The Lipkin–Meshkov–Glick model with 30 fermions: bounds from sums of squares

30 fermions occupy two 30-fold levels a distance 15 apart, in the multiplet of largest quasi-spin. They have the pair-scattering term −(S₊² + S₋²)/2, an exchange term −(S_x² + S_y²) and a one-body mixing −1.5 S_x. On the 31 states of S = 15, with [S_x, S_y] = iS_z,
H = −2 S_x² − 1.5 S_x + 15 S_z.
Bound the lowest eigenvalue E.

Bounds are rounded outwards (lower ones down, upper ones up). Gaps and percentages come from the printed numbers, unless stated otherwise.

A coherent state along the unit vector n has ⟨S_x²⟩ = 217.5 n_x² + 7.5, so ⟨H⟩ = −435 n_x² − 22.5 n_x + 225 n_z − 15. At n = (√0.936496, 0, −0.252), E ≤ −500.8496. At the unrounded minimum the curvatures of ⟨H⟩/S are 55.87 and 59.55, so harmonic fluctuations would lower its −500.84963 by (√59.55 − √55.87)²/4, to −500.86430 (uncertified). With m the projection on the unrounded best n, the states m = 14 and 13 lie 57.7 and 112 above m = 15, and |⟨15|H|13⟩| ≈ 1.32. Mixing m ≥ 13 gives E ≤ −500.86532 and m ≥ 11 gives E ≤ −500.86540.

Berezin–Lieb. H is an integral over coherent-state projectors, which resolve the identity, of a function found by S_x → 16 n_x and S_x² → 16·16.5 n_x² − 8. So E is at least that function's minimum on the sphere. The function is −528 n_x² − 24 n_x + 240 n_z + 16. Adding 540.3024 (n² − 1) and completing squares, E ≥ 16 − 540.3024 − 12²/12.3024 − 120²/540.3024 ≥ −562.6592.

Real squares. Adding 2.05 times the Casimir S_x² + S_y² + S_z² = 240 gives H + 492 = 0.05 S_x² + 2.05 S_y² + 2.05 S_z² − 1.5 S_x + 15 S_z. Completing each square, E ≥ −492 − 0.75²/0.05 − 7.5²/2.05 ≥ −530.6891. Equality would need the sharp values S_x = 15, S_y = 0 and S_z ≈ −3.66, against ΔS_y ΔS_z ≥ |⟨S_x⟩|/2 = 7.5.

Complex squares are positive too, and bring in the commutators:
A = 0.00006 S_x − 0.0072 iS_y, A†A = 0.0000000036 S_x² + 0.00005184 S_y² + 0.000000432 S_z,
B = 2.00006 S_z − 1.5 iS_y + 7.4964, B†B = 2.25 S_y² + 4.0002400036 S_z² − 3.00009 S_x + 29.986499568 S_z + 56.19601296.
With 2.00006 times the Casimir,
H + 480.0144 = 0.00006 S_x² + 2.00006 S_y² + 2.00006 S_z² − 1.5 S_x + 15 S_z = A†A/0.00006 + B†B/2.00006 + r S_y² − 7.4964²/2.00006,
where r = 2.00006 − 0.0072²/0.00006 − 1.5²/2.00006 ≈ 0.011 > 0. So E ≥ −480.0144 − 7.4964²/2.00006 ≥ −508.1116.

Diagonalization gives E ≤ −500.865405, which is about 0.0158 below the best coherent state's −500.84963. Gaps are shares of that 0.0158. The ground state's unrounded moments give ⟨A†A/0.00006⟩ ≈ 6.3, ⟨B†B/2.00006⟩ ≈ 0.91 and ⟨r S_y²⟩ ≈ 0.080. The harmonic estimate is too high by 7.0%. The best sums of squares of polynomials of degree d in the spin give these bounds, beside the (uncertified) moments of their dual solutions. Each row has its own certificate, which isn't printed, so d = 1 can beat the rounded squares above.
d | operators | E ≥ | gap | ⟨S_x²⟩ | ⟨S_y²⟩ | ⟨S_z²⟩ | ⟨S_x⟩ | ⟨S_z⟩ | time
1 | 4 | −508.111391 | 45861% | 225.93 | 0.02 | 14.06 | 0.02 | −3.75 | 20 ms
2 | 9 | −500.865432 | 0.17% | 211.18 | 7.25 | 21.57 | 14.51 | −3.78 | 40 ms
3 | 16 | −500.865406 | 0.0063% | 211.18 | 7.26 | 21.57 | 14.51 | −3.78 | 0.1 s
exact | – | −500.865406 | – | 211.18 | 7.26 | 21.57 | 14.51 | −3.78 | –

For other spins, with the linear terms multiplied by S/15, the energy, that scale and each method's gap are below. The row S = 15 uses the figures above, and the others unrounded ones.
S | E ≤ | scale | Berezin–Lieb | real squares | d = 1 | d = 2
7/2 | −27.4668 | 0.00707 | 225634% | 97816% | 78310% | 8.1%
15/2 | −125.4680 | 0.00947 | 337135% | 157292% | 95488% | 1.5%
15 | −500.8654 | 0.0158 | 391100% | 188758% | 45861% | 0.17%
30 | −2001.5553 | 0.0289 | 420278% | 206399% | 0.031% | ≤0.01%
60 | −8002.5089 | 0.0554 | 434906% | 215476% | 0.031% | ≤0.01%